Bottom of the lowest band, from local energies, in a hexagonal lattice with space group P6/mmm

A particle in the infinite continuum has H = −∇² + V, where

V = 0.8 C₁
C₁ = [cos x + cos y + cos(x − y)] cos z

The coordinates are the phases bᵢ·r of the cell's reciprocal basis, so ∇² = ∂x² + ∂x∂y + ∂y² + 1.5∂z², with energies in units of ħ²b₁²/2m. Reciprocal vectors G = (h, j, l) have integer entries, and |G|² = h² + hj + j² + 1.5l². Bound the least energy E₀, which is measured from V's mean.

Bounds are rounded outwards (lower ones down, upper ones up). Percentages come from the printed numbers.

Term by term, V ≥ v = −(0.8×3) = −2.4. To improve on E₀ ≥ −2.4, write H = (∇ + ∇S)†·(∇ + ∇S) + ε, with S real and periodic. Here ε = V + ∇²S − |∇S|² is the local energy of exp(−S). The first term is nonnegative and annihilates exp(−S), so min ε ≤ E₀ ≤ max ε (Barta).

Build S from C₁. Each symmetrized wave C below has −∇²C = tC, so its coefficient in ∇Cᵢ·∇Cⱼ is that in CᵢCⱼ times (tᵢ + tⱼ − t)/2.

wave | t | size at most
C₁ | 2.5 | 3
C₂ = cos x + cos y + cos(x − y) | 1 | 3
C₃ = cos(2x − y) + cos(x − 2y) + cos(x + y) | 3 | 3
C₄ = cos 2x + cos 2y + cos(2x − 2y) | 4 | 3
C₅ = cos 2z | 6 | 1
C₆ = [cos x + cos y + cos(x − y)] cos 2z | 7 | 3
C₇ = [cos(2x − y) + cos(x − 2y) + cos(x + y)] cos 2z | 9 | 3
C₈ = [cos 2x + cos 2y + cos(2x − 2y)] cos 2z | 10 | 3

C₁² = 3/4 + (1/2) C₂ + (1/2) C₃ + (1/4) C₄ + (3/4) C₅ + (1/2) C₆ + (1/2) C₇ + (1/4) C₈, so |∇C₁|² = 15/8 + C₂ + (1/2) C₃ + (1/8) C₄ − (3/8) C₅ − (1/2) C₆ − C₇ − (5/8) C₈

For S = s₁C₁, ε has mean −1.875 s₁², and its terms include C₁ times 0.8 − 2.5 s₁.

The coefficient 0.32 would make ∇²S cancel V. Tuned for a term-by-term estimate, S = 0.28 C₁ gives
ε = −0.147 + 0.1 C₁ − 0.0784 C₂ − 0.0392 C₃ − 0.0098 C₄ + 0.0294 C₅ + 0.0392 C₆ + 0.0784 C₇ + 0.049 C₈.
The waves add up to at most 1.2114 in size, so E₀ ≥ −1.359.

Tuned for the true minimum, S = 0.22 C₁ gives
ε = −0.09075 + 0.25 C₁ − 0.0484 C₂ − 0.0242 C₃ − 0.00605 C₄ + 0.01815 C₅ + 0.0242 C₆ + 0.0484 C₇ + 0.03025 C₈.
At (0, 0, π), ε ≈ −0.750, and subdivision proves −0.869 ≤ ε ≤ 0.76 everywhere.

Since min ε is concave in S, it can be maximized numerically, and then proved by subdivision. The listed waves join S in order of their terms' sizes in the last ε above. The shortfall is measured from the upper end of −0.22745 ≤ E₀ ≤ −0.22744, which Ritz's method and a Schur complement give in 864 fully symmetric functions (the ground state is positive, so it has that symmetry).

waves in S | rounded coefficient of C₁ | E₀ ≥ | relative shortfall | time
C₁ | 0.22 | −0.869 | 282% | 41 ms
+ C₂, C₇ | 0.26 | −0.489 | 115% | 0.1 s
+ C₃, C₆, C₈ | 0.29 | −0.355 | 56% | 0.7 s
+ C₄, C₅ | 0.28 | −0.342 | 50% | 0.9 s
+ 8 more from the previous row's ε | 0.31 | −0.254 | 12% | 0.6 s
+ 16 more from the previous row's ε | 0.32 | −0.2318 | 1.9% | 1.2 s

The dual of the first row minimizes the energy over densities subject only to the uncertainty relation ⟨−∇²⟩ ≥ (25/16) ⟨C₁⟩²/⟨15/8 + C₂ + (1/2) C₃ + (1/8) C₄ − (3/8) C₅ − (1/2) C₆ − C₇ − (5/8) C₈⟩. These means are uncertified:

mean of | relaxed density | ground state
C₁ | −1.7 | −0.7
−∇² | 0.47 | 0.31

Second-order perturbation theory gives −0.8²×(3/4)/2.5 ≈ −0.1920, which is provably too high, by about 16% of |E₀|.